Completing the square for a sech-type well on the line

(a) A particle on the line has H = −d²/dx² + V with V = −8 sech²x − 2 sech⁴x + 2 sech⁶x (ħ²/2m = 1). E₀ is its lowest energy. Bound E₀ from below by factorizing H, and from above by a trial state.
(b) As in (a), with V = −8 sech²x − 4 sech⁴x + 2 sech⁶x.
(c) As in (a), with V = −8 sech²x − 10 sech⁴x + 2 sech⁶x.

Bounds are rounded outwards (lower ones down, upper ones up). Gaps, and the percentages by which bounds miss, come from the rounded numbers as printed.

(a) The ground state has no node, so work among even states. Put y = sech²x ∈ (0, 1], so that y′ = −2y tanh x, tanh²x = 1 − y and V = −8y − 2y² + 2y³.

For real W(x), integrating ‖ψ′ + Wψ‖² by parts gives H = A†A + U, with A = d/dx + W and U = V + W′ − W². As A†A ≥ 0, E₀ ≥ inf U, and a number lies under U if the difference can be written with no negative term.

With W = a tanh x, U = −a² + (a² + a − 8)y − 2y² + 2y³, and inf U is largest near a = 2.24. For W = (9/4) tanh x,
  W′ = 9y/4 and W² = 81/16 − 81y/16
  U = −81/16 − 11y/16 − 2y² + 2y³
  U + 47/8 = 13/16 − 11y/16 − 2y² + 2y³ = (y − 5/6)²(65/96 + 2y) + (21/32)(y − 13/18)² ≥ 0
so E₀ ≥ −47/8 = −5.875.

With W = (a + by + ky²) tanh x, U = −a² + (a² − 2ab + a − 2b − 8)y + (2ab − 2ak − b² + 3b − 4k − 2)y² + (2ak + b² − 2bk + 5k + 2)y³ + (2bk − k²)y⁴ + k²y⁵, and inf U is largest near a = 2.40, b = 0.0342 and k = −0.211. For W = (12/5 + 7y/200 − 21y²/100) tanh x,
  W′ = 233y/100 + 189y²/200 − 21y³/20 and W² = 144/25 − 699y/125 − 46991y²/40000 + 39683y³/40000 + 147y⁴/2500 − 441y⁵/10000
  U = −144/25 − 39y/500 + 4791y²/40000 − 1683y³/40000 − 147y⁴/2500 + 441y⁵/10000
  U + 2311/400 = (y − 2/3)²[(y − 2/3)²(147/2500 + 441y/10000) + (1369/120000 − 23y/8000)] + (11/13500 − y/1875) ≥ 0
so E₀ ≥ −2311/400 = −5.7775.

Upper bound. The mean energy of any trial state is at least E₀. The state ψ = (sech x)^a has ⟨yⁿ⁺¹⟩/⟨yⁿ⟩ = 2(a + n)/(2a + 2n + 1), and kinetic energy a²/(2a + 1). So ⟨H⟩ = a²/(2a + 1) − 16a/(2a + 1) − 8a(a + 1)/((2a + 1)(2a + 3)) + 16a(a + 1)(a + 2)/((2a + 1)(2a + 3)(2a + 5)), which has a minimum near a = 2.33, and a = 7/3 gives E₀ ≤ 49/51 − 112/17 − 560/391 + 14560/11339 = −11557/2001 < −5.77561.

So −5.77750 ≤ E₀ ≤ −5.77561, a gap of 0.085% of the zero-point energy (2.22). Numerically (uncertified) E₀ ≈ −5.776011. On the same scale the lower bounds −5.87500 and −5.77750 miss it by 4.5% and 0.067%, and the upper by 0.018%. In the numerical state, and for the last W, ⟨A†A⟩ makes up under 1% of E₀ + 2311/400 and ⟨U + 2311/400⟩ the rest.

(b) Put y = sech²x ∈ (0, 1], so that y′ = −2y tanh x, tanh²x = 1 − y and V = −8y − 4y² + 2y³.

With W = a tanh x, U = −a² + (a² + a − 8)y − 4y² + 2y³, and inf U is largest near a = 2.70. For W = (27/10) tanh x,
  W′ = 27y/10 and W² = 729/100 − 729y/100
  U = −729/100 + 199y/100 − 4y² + 2y³
  U + 73/10 = 1/100 + 199y/100 − 4y² + 2y³ = (1 − y)[2y(1 − y) + 1/100] ≥ 0
so E₀ ≥ −73/10 = −7.3.

Upper bound. The state ψ = (sech x)^a has ⟨yⁿ⁺¹⟩/⟨yⁿ⟩ = 2(a + n)/(2a + 2n + 1), and kinetic energy a²/(2a + 1). So ⟨H⟩ = a²/(2a + 1) − 16a/(2a + 1) − 16a(a + 1)/((2a + 1)(2a + 3)) + 16a(a + 1)(a + 2)/((2a + 1)(2a + 3)(2a + 5)), which has a minimum near a = 2.77, and a = 11/4 gives E₀ ≤ 121/104 − 88/13 − 660/221 + 2090/1547 < −7.24119.

So −7.30000 ≤ E₀ ≤ −7.24119, a gap of 2.1% of the zero-point energy (2.76). Numerically (uncertified) E₀ ≈ −7.241274. On the same scale the lower bound misses it by 2.1%, and the upper by 0.0030%. In the numerical state, ⟨A†A⟩ makes up 1% of E₀ + 73/10 and ⟨U + 73/10⟩ the other 99%.

(c) Put y = sech²x ∈ (0, 1], so that y′ = −2y tanh x, tanh²x = 1 − y and V = −8y − 10y² + 2y³.

With W = a tanh x, U = −a² + (a² + a − 8)y − 10y² + 2y³, and inf U is largest near a = 3.53. For W = (7/2) tanh x,
  W′ = 7y/2 and W² = 49/4 − 49y/4
  U = −49/4 + 31y/4 − 10y² + 2y³
  U + 25/2 = 1/4 + 31y/4 − 10y² + 2y³ = (1 − y)[y(8 − 2y) + 1/4] ≥ 0
so E₀ ≥ −25/2 = −12.5.

With W = (a + by) tanh x, U = −a² + (a² − 2ab + a − 2b − 8)y + (2ab − b² + 3b − 10)y² + (b² + 2)y³, and inf U is largest near a = 3.46 and b = 0.611. For W = (55/16 + 5y/8) tanh x,
  W′ = 35y/16 + 15y²/8 and W² = 3025/256 − 1925y/256 − 125y²/32 − 25y³/64
  U = −3025/256 + 437y/256 − 135y²/32 + 153y³/64
  U + 2989/250 = (y − 11/12)²(21/128 + 153y/64) + (1333/768000 − y/1024) ≥ 0
so E₀ ≥ −2989/250 = −11.956.

Upper bound. The state ψ = (sech x)^a has ⟨yⁿ⁺¹⟩/⟨yⁿ⟩ = 2(a + n)/(2a + 2n + 1), and kinetic energy a²/(2a + 1). So ⟨H⟩ = a²/(2a + 1) − 16a/(2a + 1) − 40a(a + 1)/((2a + 1)(2a + 3)) + 16a(a + 1)(a + 2)/((2a + 1)(2a + 3)(2a + 5)), which has a minimum near a = 3.94, and a = 4 gives E₀ ≤ 16/9 − 64/9 − 800/99 + 640/429 = −15344/1287 < −11.92229.

A more flexible state does better. Take ψ = (1 + 2y/5)φ with φ = (sech x)^(7/2), so that ψ′/φ = (−7/2 − 11y/5) tanh x. Averaging over the normalized φ², ⟨yⁿ⁺¹⟩/⟨yⁿ⟩ = (2n + 7)/(2(n + 4)), so ⟨y⟩ = 7/8, ⟨y²⟩ = 63/80, ⟨y³⟩ = 231/320 and ⟨y⁵⟩ = 1287/2048. Then
  norm = ⟨1 + 4y/5 + 4y²/25⟩ = 1 + 7/10 + 63/500 = 913/500
  kinetic = ⟨49/4 + 63y/20 − 264y²/25 − 121y³/25⟩ = 49/4 + 441/160 − 2079/250 − 27951/8000 = 25571/8000
  potential = ⟨−8y − 82y²/5 − 182y³/25 + 8y⁵/25⟩ = −7 − 2583/200 − 21021/4000 + 1287/6400 = −799013/32000
and E₀ ≤ (25571/8000 − 799013/32000)/(913/500) = −63339/5312 < −11.92375.

So −11.95600 ≤ E₀ ≤ −11.92375, a gap of 0.79% of the zero-point energy (4.08). Numerically (uncertified) E₀ ≈ −11.923775. On the same scale the lower bounds −12.50000 and −11.95600 miss it by 14% and 0.79%, and the upper bounds −11.92229 and −11.92375 by 0.036% and under 0.001%. In the numerical state, and for the last W, ⟨A†A⟩ makes up 1% of E₀ + 2989/250 and ⟨U + 2989/250⟩ the other 99%.